Temple's inequality by Wick ordering in two dimensions

(a) A particle in two dimensions has H = −∇² + V with V = 2x⁴ + x²y² + y⁴ + x² (ħ²/2m = 1). E₀ is its lowest energy. Enclose E₀ from the mean and variance of H in a Gaussian.
(b) As in (a), with V = 2x⁴ + x²y² + y⁴ + 4x².

Bounds are rounded outwards (lower ones down, upper ones up), and energy variances are rounded up. Gaps and percentages come from the rounded numbers as printed.

(a) The ground state is unchanged by every reversal of coordinates that keeps V; let E₁ be the next such level. With V₀ = 4x² + 4y²,
  V − V₀ = 2(x² + y²/4 − 3/4)² + (7/8)(y² − 13/7)² − 29/7
V₀'s first such excited state is the one that grows as x² times its Gaussian, at 2 + 2 + 4 + 4 = 12, so E₁ ≥ 12 − 29/7 = 55/7 = ρ. If E₁ ≥ ρ, then (H − E₀)(H − ρ) ≥ 0, so a state of mean energy η < ρ and variance σ² gives Temple's bounds η − σ²/(ρ − η) ≤ E₀ ≤ η.

If a Gaussian φ² gives x the variance α, the Wick powers :x²: = x² − α, :x³: = x³ − 3αx and :x⁴: = x⁴ − 6αx² + 3α² are orthogonal, with ⟨(:xⁿ:)²⟩ = n!αⁿ. Mixed powers are their products. In them, the constant term of Hφ/φ is η and the rest gives σ².

Take φ = e^(−x² − y²), with variances (1/4, 1/4). Then
  Hφ/φ = 2x⁴ + x²y² + y⁴ − 3x² − 4y² + 4
    = 2:x⁴: + :x²y²: + :y⁴: + (1/4):x²: − (9/4):y²: + 23/8
  σ² = 2²(3/32) + (1/64) + (3/32) + (1/4)²(1/8) + (9/4)²(1/8) ≤ 1.13
with 56% of that from :y²:. So η = 23/8 and E₀ ≥ 23/8 − 1.13/(55/7 − 23/8) > 2.648.

Take φ = e^(−x² − 3y²/4), with variances (1/4, 1/3). Then
  Hφ/φ = 2x⁴ + x²y² + y⁴ − 3x² − 9y²/4 + 7/2
    = 2:x⁴: + :x²y²: + :y⁴: + (1/3):x²: + 67/24
  σ² = 2²(3/32) + (1/36) + (8/27) + (1/3)²(1/8) ≤ 0.713
with 53% of that from :x⁴:. So η = 67/24 and E₀ ≥ 67/24 − 0.713/(55/7 − 67/24) > 2.650.

So 2.650 ≤ E₀ ≤ 2.792, a gap of 5.2% of the zero-point energy. Numerically (uncertified) E₀ ≈ 2.7559. On the same scale the lower bounds 2.648 and 2.650 miss it by 3.9% and 3.8%, and the upper bounds 2.875 and 2.792 by 4.3% and 1.3%.

(b) With V₀ = 25x²/4 + 9y²/4,
  V − V₀ = 2(x² + y²/4 − 9/16)² + (7/8)(y² − 27/28)² − 81/56
V₀'s first such excited state is the one that grows as y² times its Gaussian, at 5/2 + 3/2 + 3 + 3 = 10, so E₁ ≥ 10 − 81/56 > 17/2 = ρ.

Take φ = e^(−3x²/2 − y²), with variances (1/6, 1/4). Then
  Hφ/φ = 2x⁴ + x²y² + y⁴ − 5x² − 4y² + 5
    = 2:x⁴: + :x²y²: + :y⁴: − (11/4):x²: − (7/3):y²: + 57/16
  σ² = 2²(1/54) + (1/144) + (3/32) + (11/4)²(1/18) + (7/3)²(1/8) ≤ 1.28
with 53% of that from :y²:. So η = 57/16 and E₀ ≥ 57/16 − 1.28/(17/2 − 57/16) > 3.303.

Take φ = e^(−5x²/4 − 3y²/4), with variances (1/5, 1/3). Then
  Hφ/φ = 2x⁴ + x²y² + y⁴ − 9x²/4 − 9y²/4 + 4
    = 2:x⁴: + :x²y²: + :y⁴: + (29/60):x²: − (1/20):y²: + 86/25
  σ² = 2²(24/625) + (4/225) + (8/27) + (29/60)²(2/25) + (1/20)²(2/9) ≤ 0.487
with 61% of that from :y⁴:. So η = 86/25 and E₀ ≥ 86/25 − 0.487/(17/2 − 86/25) = 84597/25300 > 3.343.

So 3.343 ≤ E₀ ≤ 3.440, a gap of 2.8% of the zero-point energy. Numerically (uncertified) E₀ ≈ 3.4135. On the same scale the lower bounds 3.303 and 3.343 miss it by 3.2% and 2.1%, and the upper bounds 3.563 and 3.440 by 4.4% and 0.78%.